Casimir inequalities for the spin-(1, ½, ½, 1) Heisenberg dimer–plaquette chain

Each cell n ∈ ℤ has spins aₙ, bₙ, cₙ and dₙ of lengths 1, ½, ½ and 1 (ħ = 1), and

H = Σₙ [2 (aₙ·bₙ + aₙ·cₙ + bₙ·dₙ + cₙ·dₙ) + 3 bₙ·cₙ + dₙ·aₙ₊₁].

Bound the ground-state energy per cell, e, in exact rationals by adding angular momenta.

Bounds and percentage ranges are rounded outwards (lower ends down, upper ends up), but a fraction's decimal after ≈ is rounded to the nearest. The gap and percentages come from the printed bounds.

Averaged over n, let x = ⟨aₙ·bₙ + aₙ·cₙ + bₙ·dₙ + cₙ·dₙ⟩/4, y = ⟨bₙ·cₙ⟩ and z = ⟨dₙ·aₙ₊₁⟩, so that e = 8x + 3y + z. A block here is two groups of spins, with one coupling inside each and one between them. The pairs in a group of total length A add up to [A(A + 1) − Σs(s + 1)]/2, and groups of lengths A ≥ B have a scalar product in [−B(A + 1), AB]. A block's lowest level, averaged over its images under the lattice's symmetries, is a linear inequality on the means, and a linear program combines these.

Single bonds give x ≥ −1, y ≥ −3/4 and z ≥ −2, so e ≥ −8 − 9/4 − 2 = −49/4 = −12.25.

Blocks of three spins:
- b₁·(a₁ + d₁) ≥ −½×(2 + 1), so x ≥ −3/4 (the last optimum had −1).
- With b₁ + c₁ of length 0 or 1, a₁·(b₁ + c₁) + 2 b₁·c₁ is at least 0 − 3/2 = −3/2 or −2 + 1/2 = −3/2, so x + y ≥ −3/4 (was −7/4).
- d₁·(c₁ + a₂) ≥ −1×(3/2 + 1), so x + z ≥ −5/2 (was −3).
Then e = 4x + 3(x + y) + (x + z) ≥ −3 − 9/4 − 5/2 = −31/4 = −7.75. An optimal point is x = −3/4, y = 0, z = −7/4.

Blocks of four spins:
- With b₁ + c₁ of length 0 or 1, (a₁ + d₁)·(b₁ + c₁) + 3 b₁·c₁ is at least 0 − 9/4 = −9/4 or −3 + 3/4 = −9/4, so 4x + 3y ≥ −9/4 (was −3).
- d₁·(b₁ + c₁ + a₂) ≥ −1×(2 + 1), so 2x + z ≥ −3 (was −13/4).
Then e = 2x + (4x + 3y) + (2x + z) ≥ −3/2 − 9/4 − 3 = −27/4 = −6.75. An optimal point is x = −3/4, y = 1/4, z = −3/2. Such blocks of five or six gain nothing in x, y and z alone.

All two-group blocks of up to six among seven consecutive spins (ordered a₁, b₁, c₁, d₁, a₂, …), with 11 unknowns, stay at −27/4.

From above, take products of blocks in which two groups at full length are coupled to their least total spin. The projection theorem gives the moments, and a bond between blocks has their product. Periods of 1 and 2 cells were searched.
- Single spins, repeated every two cells: point a₁, d₁, b₂, c₂ up and b₁, c₁, a₂, d₂ down. Then x = −1/2, y = 1/4 and z = −1, so e ≤ −17/4 = −4.25.
- Pairs, repeated every two cells: couple a₁ with b₁ to total spin ½, pointing up, so that ⟨a₁·b₁⟩ = −1, ⟨aᶻ₁⟩ = 2/3 and ⟨bᶻ₁⟩ = −1/6; likewise d₁ with c₁, pointing up; likewise a₂ with b₂, pointing down; likewise d₂ with c₂, pointing down. Then x = (−4×1 − 4×1/9)/8 = −5/9, y = 1/36 and z = −4/9, so e ≤ −173/36 ≈ −4.8056.
- Up to five spins, repeated every two cells: couple a₁ + d₁ (spin 2) with b₁ + c₁ (spin 1) to total spin 1, pointing up, so that, for example, ⟨a₁·b₁⟩ = −3/4, ⟨aᶻ₁⟩ = 3/4 and ⟨bᶻ₁⟩ = −1/4; likewise a₂ + d₂ with b₂ + c₂, pointing down. Then x = −3/4, y = 1/4 and z = −9/16, so e ≤ −93/16 = −5.8125.

Numerically, locally translation-invariant density matrices on 9 spins certify e ≥ −6.394 (3 s for the best cluster tried), and a matrix-product state of bond dimension 32 certifies e ≤ −6.324 (0.6 s). The gap between the rational bounds −27/4 and −93/16 is 0.938, about 15% of |e| ≈ 6.324. By the numerical bounds, the rational lower bound's own error is 37 to 46% of that gap.

The matrix-product state has x = −0.7278, y = 0.2500 and z = −1.2515 (uncertified). Its excess over −27/4 is the sum of each inequality's slack times its multiplier:

inequality | slack | multiplier | product
x ≥ −3/4 | 0.0222 | 2 | 0.0444
4x + 3y ≥ −9/4 | 0.0888 | 1 | 0.0888
2x + z ≥ −3 | 0.2929 | 1 | 0.2929

These products, from the rounded means, add up to 0.4261.

With coupling J on the z bonds, e = 8x + 3y + Jz. The inequalities above give:

J | optimal x, y, z | e ≥
0 to 2 | −3/4, 1/4, −3/2 | −21/4 − (3/2)J
2 to 12 | −1/2, −1/12, −2 | −17/4 − 2J